Stability against breakup of charges (−2, −3, +6, −1) of masses (3, 1.5, 1, 1) in a plane

Four point charges move in a continuous plane, with H = Σ pᵢ²/2mᵢ + Σᵢ<ⱼ qᵢqⱼ/rᵢⱼ and ħ = 1. Particles 1 to 4 have charges −2, −3, +6, −1 and masses 3, 1.5, 1, 1. E is the bottom of the spectrum, at zero total momentum. Labels such as 13 name groups of particles. Is there a bound state, and by how much?

All bounds are rounded outwards (lower ones down, upper ones up). Percentages come from the printed numbers and, except the first trial function's, are rounded down.

By the HVZ theorem the continuum starts at the lowest breakup into two fragments. A trial energy proves binding only against lower bounds on those. A fragment with no attraction counts as 0, and a pair with attraction −g/r and ν = 1/mᵢ + 1/mⱼ has −2g²/ν. Triples are bounded below by a verified local energy (Barta) or by their pairs. Upper bounds come from Gaussians or from their own breakups. Rounded outwards:
13: g = 12, ν = 4/3, energy −216
23: g = 18, ν = 5/3, energy −388.8
34: g = 6, ν = 2, energy −36
123: [−506.25, −503.40], at least 29% below its pair 23
134: [−241.00, −239.88], at least 11% below its pair 13
234: [−403.85, −402.12], at least 3.4% below its pair 23

The breakups are:
fragments | their charges | energy
123 + 4 | +1, −1 | [−506.25, −503.40]
234 + 1 | +2, −2 | [−403.85, −402.12]
14 + 23 | −3, +3 | −388.8
134 + 2 | +3, −3 | [−241.00, −239.88]
13 + 24 | +4, −4 | −216
12 + 34 | −5, +5 | −36
124 + 3 | −6, +6 | 0
The lowest is 123 + 4. If the lowest breakup has oppositely charged fragments, their 1/r tail binds them. Here every breakup is of that type. So the system is bound whatever a trial function gives.

A first trial function is exp(−Σ aᵢⱼrᵢⱼ²), with a₁₃ = 59, a₂₃ = 170, a₃₄ = 0.42 and the rest zero. Its kinetic energy is Σaν ≈ (59 × 4/3 + 170 × 5/3 + 0.42 × 2) ≈ 363. Each ⟨1/r⟩ is √(2π/Ω), where Ω is the pair's resistance in a network of conductances aᵢⱼ: Ω₁₂ = 0.02283, Ω₁₃ = 0.01695, Ω₁₄ = 2.398, Ω₂₃ = 0.005882, Ω₂₄ = 2.387, Ω₃₄ = 2.381. The potential energy is 6 × 16.59 − 12 × 19.25 + 2 × 1.619 − 18 × 32.68 + 3 × 1.622 − 6 × 1.624 ≈ −721. The total, about −358, is 29% short of −506.25.

Sums of such Gaussians, with every aᵢⱼ locally optimized as a random search adds terms, under a growing cap on their widths, give in ball arithmetic the upper bounds U. Margins are relative, and rounded down.
Gaussians | U | margin below −506.25 | below −503.40 (no proof) | seconds
1 | −378 | −25.4% | −25.0% | 0.02
3 | −472 | −6.77% | −6.24% | 0.07
8 | −500 | −1.24% | −0.676% | 0.2
20 | −504.50 | −0.346% | 0.218% | 0.8
60 | −505.40 | −0.168% | 0.397% | 2.1
200 | −505.53 | −0.143% | 0.423% | 8.0

The system is bound, as argued above. But U doesn't get below −506.25, so no least binding energy is proved. A separate splitting of H into triples gives E ≥ −511.2, so the binding energy is at most 7.80.

In the last trial state (⟨1/r⟩ is rounded so as to raise the energy, and ⟨r⟩ is uncertified):
pairs | qᵢqⱼ | ⟨1/r⟩ | ⟨r⟩ | ⟨r⟩ of the pair alone
12 | +6 | 22.119 | 0.0727 | –
13 | −12 | 32.658 | 0.0617 | 0.0556
14 | +2 | 3.9154 | 0.505 | –
23 | −18 | 41.484 | 0.0485 | 0.0463
24 | +3 | 3.9557 | 0.505 | –
34 | −6 | 4.1435 | 0.504 | 0.167